Frustrating spins 1/2 on a 10-site fragment of the kagome lattice

All 10 sites have spin s = 1/2. H = Σ J Sᵢ·Sⱼ over 12 bonds:
J = 1 on 1–4, 2–4, 3–6, 4–7, 5–6, 6–7, 7–8, 8–9, 9–10
J = x on 1–2, 3–5, 6–8
As x rises from 0, bound the first point x* at which the ground state's total spin changes.

Bounds are rounded outwards (lower ones down, upper ones up), and the intercepts and slopes of the states' lines are rounded up. Percentages come from the printed bounds.

Write H = A + xB. For x ≤ 0, Lieb–Mattis applies to the sublattices {1,2,3,5,7,9} and {4,6,8,10}, of spins 6×1/2 = 3 and 4×1/2 = 2, so S = 1. Let E be the lowest energy with S = 1, and F that of the other 5 sectors. Certified diagonalization (<0.1 s) gives, at x = 0:
S | multiplets | energy ≥ | slope ⟨B⟩ ≤
0 | 42 | −3.786 | 0.624
1 | 90 | −3.857 | 0.659
2 | 75 | −3.412 | 0.530
3 | 35 | −1.863 | 0.642
4 | 9 | −0.188 | 0.727
The one sector left out has energy ≥ 2.249.

Split B into solvable pieces:
  S₁·S₂ ≥ −(1/2)×(1/2 + 1) = −0.75
  S₃·S₅ ≥ −(1/2)×(1/2 + 1) = −0.75
  S₆·S₈ ≥ −(1/2)×(1/2 + 1) = −0.75
So B ≥ −0.75 − 0.75 − 0.75 = −2.25. By Weyl, F ≥ −3.786 − 2.25x while E's state at x = 0 gives E ≤ −3.856 + 0.659x, so x* ≥ 0.07/2.909 ≥ 0.0240.

E and F are concave, so they lie above their chords and below their states' lines ⟨A⟩ + x⟨B⟩. The spin holds while one of E's lines is under F's chords, and has changed once one of F's lines is under E's chords. A coarse scan first finds the spin changed at x = 1, so start there.
x = 1: E ≥ −3.561 with line −2.848 − 0.712x, and F ≥ −3.884 (S = 0) with line −1.729 − 2.153x.
  −3.856 + 0.659x minus F's chord is −0.07 at 0 and 0.687 at 1, so x* ≥ 1×0.07/0.757 ≥ 0.092.
  −1.729 − 2.153x minus E's chord is 2.128 at 0 and −0.321 at 1, so x* ≤ 1×2.128/2.449 ≤ 0.87.
x = 0.5: E ≥ −3.541 with line −3.839 + 0.599x, and F ≥ −3.491 (S = 0) with line −3.764 + 0.547x.
  [0, 0.5] is safe: at worst, at 0.5, −3.539 < −3.491.
  −3.839 + 0.599x minus F's chord is −0.0485 at 0.5 and 0.644 at 1, so x* ≥ 0.5 + 0.5×0.0485/0.6925 ≥ 0.53.
  −1.729 − 2.153x minus E's chord is 0.7355 at 0.5 and −0.321 at 1, so x* ≤ 0.5 + 0.5×0.7355/1.0565 ≤ 0.85.
x = 0.7: E ≥ −3.425 with line −3.816 + 0.561x, and F ≥ −3.386 (S = 0) with line −3.736 + 0.502x.
  [0.5, 0.7] is safe: at worst, at 0.7, −3.423 < −3.386.
  −3.816 + 0.561x minus F's chord is −0.0373 at 0.7 and 0.629 at 1, so x* ≥ 0.7 + 0.3×0.0373/0.6663 ≥ 0.716.
  −1.729 − 2.153x minus E's chord is 0.1889 at 0.7 and −0.321 at 1, so x* ≤ 0.7 + 0.3×0.1889/0.5099 ≤ 0.812.
x = 0.85: E ≥ −3.458 with line −2.895 − 0.661x, and F ≥ −3.563 (S = 0) with line −1.751 − 2.13x.
  −3.816 + 0.561x minus F's chord is −0.0373 at 0.7 and 0.22385 at 0.85, so x* ≥ 0.7 + 0.15×0.0373/0.26115 ≥ 0.721.
  −1.751 − 2.13x minus E's chord is 0.183 at 0.7 and −0.1035 at 0.85, so x* ≤ 0.7 + 0.15×0.183/0.2865 ≤ 0.796.
x = 0.75: E ≥ −3.3967 with line −3.8081 + 0.5488x, and F ≥ −3.3611 (S = 0) with line −3.7276 + 0.4888x.
  [0.7, 0.75] is safe: at worst, at 0.75, −3.396 < −3.362.
  −2.895 − 0.661x minus F's chord is −0.02965 at 0.75 and 0.10615 at 0.85, so x* ≥ 0.75 + 0.1×0.02965/0.1358 ≥ 0.7718.
  −1.751 − 2.13x minus E's chord is 0.0482 at 0.75 and −0.1035 at 0.85, so x* ≤ 0.75 + 0.1×0.0482/0.1517 ≤ 0.7818.
x = 0.785: E ≥ −3.4156 with line −2.9128 − 0.6404x, and F ≥ −3.4241 (S = 0) with line −1.762 − 2.1172x.
  −2.9128 − 0.6404x minus F's chord is −0.032 at 0.75 and 0.008586 at 0.785, so x* ≥ 0.75 + 0.035×0.032/0.040586 ≥ 0.7775.
  −1.762 − 2.1172x minus E's chord is 0.0468 at 0.75 and −0.008402 at 0.785, so x* ≤ 0.75 + 0.035×0.0468/0.055202 ≤ 0.7797.

So 0.7775 ≤ x* ≤ 0.7797. The width is 0.28% of the lower end, and Weyl's bound reached 3.1% of that end. Classical spins start to cant near 0.500. Further diagonalization finds a ground state with S = 0 at x = 0.782, 1, 1.5, 2, 3, 5 and 10.